18 strictly correlated electrons in a dome-shaped dot with a dome-shaped core

In the continuous plane, 18 electrons have a density ρ that is the sum of a part ∝ (1 − r²/4)³ for r < 2, holding 2, and a part ∝ √(1 − r²/36) for r < 6, holding 16. Pairs at distance d repel with w = 1/d. V is the least mean repulsion of any plan, a joint distribution of the 18 positions with density ρ.

Bounds on V are rounded outwards (lower ones down, upper ones up), and percentages come from the printed numbers unless stated otherwise.

A first bound uses only ∫r²ρ = 2·0.8 + 16·14.4 = 232. As Σ_{i<j} d² = 18Σ|r_i|² − |Σr_i|², the mean d² of the 153 pairs is at most (2/17)·232 ≈ 27.3, and since w is falling and convex in d², V is at least 153 times w at that d²: V ≥ 29.2.

Upper bounds. The mean number N(r) within r is 1, 2, … at r = 0.650, 0.990, 1.34, 1.75, 2.16, 2.51, 2.82, 3.11, 3.39, 3.65, 3.91, 4.16, 4.41, 4.66, 4.92, 5.20, 5.51. Cut ρ into 1800 thin annuli of equal weight, deal them into 100 equally likely configurations, optimize each one's angles and rotate it at random. Placing electrons at N(r) = t, 1 + t, 2 + t, … for 0 < t < 1 gives V ≤ 39.8305, the zigzag t, 2 − t, 2 + t, 4 − t, 4 + t, … gives 39.7450, and annealing the deal gives 39.7127 (8 s).

Lower bounds. Suppose w ≥ g = u(r) + u(r′) + Σ_{l≤L} K_l(r, r′) cos lθ at all radii and mutual angles θ, where each kernel K_l is positive semidefinite. Summed over all pairs and self-pairs, its term is a sum of squared multipole moments, which average at least those of ρ (zero for l > 0). So V ≥ 17∫ρu + ½∬ρρK₀ − ½Σ∫ρK_l(r, r). A semidefinite program finds g in 20 radial splines, and interval arithmetic checks it everywhere, lowering it slightly where needed. Gaps to the best plan are relative to its repulsion:
L | unknowns | V ≥ | gap | time | g at r = r′ = 3.4
0 | 210 | 27.8290 | 30% | 3 s | 0.147
1 | 420 | 35.1028 | 12% | 4 s | 0.207 + 0.091 cos θ
2 | 630 | 37.7185 | 5.0% | 5 s | 0.243 + 0.143 cos θ + 0.047 cos 2θ
3 | 840 | 38.8367 | 2.2% | 7 s | 0.267 + 0.179 cos θ + 0.075 cos 2θ + 0.027 cos 3θ
4 | 1050 | 39.3304 | 0.96% | 6 s | 0.284 + 0.206 cos θ + 0.098 cos 2θ + 0.044 cos 3θ + 0.015 cos 4θ
6 | 1470 | 39.6472 | 0.16% | 9 s | 0.303 + 0.237 cos θ + 0.123 cos 2θ + 0.065 cos 3θ + 0.032 cos 4θ + 0.014 cos 5θ + 0.004 cos 6θ
8 | 1890 | 39.6816 | 0.078% | 11 s | 0.308 + 0.246 cos θ + 0.131 cos 2θ + 0.071 cos 3θ + 0.037 cos 4θ + 0.018 cos 5θ + 0.007 cos 6θ + 0.002 cos 7θ
12 | 2730 | 39.6836 | 0.073% | 25 s | 0.308 + 0.245 cos θ + 0.130 cos 2θ + 0.071 cos 3θ + 0.037 cos 4θ + 0.018 cos 5θ + 0.007 cos 6θ + 0.003 cos 7θ + 0.001 cos 8θ
Terms of g under 0.0005 in size are left out.

So 39.6836 ≤ V ≤ 39.7127. What follows is uncertified. In the best plan, multipole fluctuations account for 3% of the unrounded gap (l = 0), 5% (l = 1), 4% (l = 2), 3% (l = 3), 3% (l = 4), 4% (l = 5) and 3% (l = 6). The rest is any other l, w − g on the plan's pairs, and discretization.

The bound's derivative approximates the Kantorovich potential v = δV/δρ; a trap −v would balance the repulsion. The last three columns are averages over the best plan, for an electron at r and for the count within r:
r | N(r) | ρ | v − v(5.8) | r² × outward force | distance to nearest neighbour | count's variance
0.28 | 0.20 | 0.81 | 4.11 | 0.04 | 1.3 | 0.2
0.49 | 0.60 | 0.74 | 3.97 | 0.18 | 1.2 | 0.2
1.1 | 2.33 | 0.42 | 3.41 | 1.21 | 1.3 | 0.4
1.9 | 4.35 | 0.20 | 2.67 | 3.02 | 1.7 | 0.3
2.6 | 6.29 | 0.19 | 2.13 | 4.90 | 1.9 | 0.7
3.1 | 7.96 | 0.18 | 1.78 | 6.67 | 2.1 | 0.4
3.6 | 9.81 | 0.17 | 1.43 | 9.24 | 2.3 | 0.3
4.1 | 11.77 | 0.15 | 1.07 | 11.93 | 2.4 | 0.6
4.6 | 13.77 | 0.14 | 0.725 | 14.23 | 2.5 | 0.3
5.1 | 15.66 | 0.11 | 0.403 | 15.83 | 2.6 | 0.8
5.7 | 17.51 | 0.066 | 0.0543 | 17.15 | 2.9 | 0.4
5.8 | 17.73 | 0.054 | 0 | 17.35 | 3.0 | 0.3

How closely the rounded series for g follow w at r = r′ = 3.4 (rounded and not yet lowered, they can slightly exceed it):
θ | w | L = 1 | L = 2 | L = 4 | L = 12
15° | 1.127 | 0.295 | 0.422 | 0.606 | 0.729
30° | 0.568 | 0.286 | 0.390 | 0.504 | 0.541
45° | 0.384 | 0.271 | 0.344 | 0.384 | 0.384
60° | 0.294 | 0.253 | 0.291 | 0.287 | 0.293
75° | 0.242 | 0.231 | 0.239 | 0.229 | 0.241
90° | 0.208 | 0.207 | 0.196 | 0.201 | 0.209
105° | 0.185 | 0.183 | 0.165 | 0.184 | 0.186
120° | 0.170 | 0.162 | 0.148 | 0.169 | 0.169
150° | 0.152 | 0.128 | 0.143 | 0.147 | 0.153
180° | 0.147 | 0.116 | 0.147 | 0.147 | 0.146

Each program's dual is a relaxed pair distribution. In any plan 18 + 2⟨Σ_{i<j} cos lθ⟩ is a mean square, but these distributions need to keep it nonnegative only for l ≤ L:
l | L = 1 | L = 2 | L = 4 | L = 12 | plan
1 | 0.1 | 0.2 | 0.1 | 0.1 | 0.1
2 | −279 | 0.3 | 1.0 | 0.6 | 0.6
3 | 67 | −262 | 1.5 | 3 | 2.6
4 | 297 | 80 | 6 | 2.2 | 4
5 | −59 | 41 | −191 | 11 | 14
6 | −233 | 260 | 94 | 17 | 12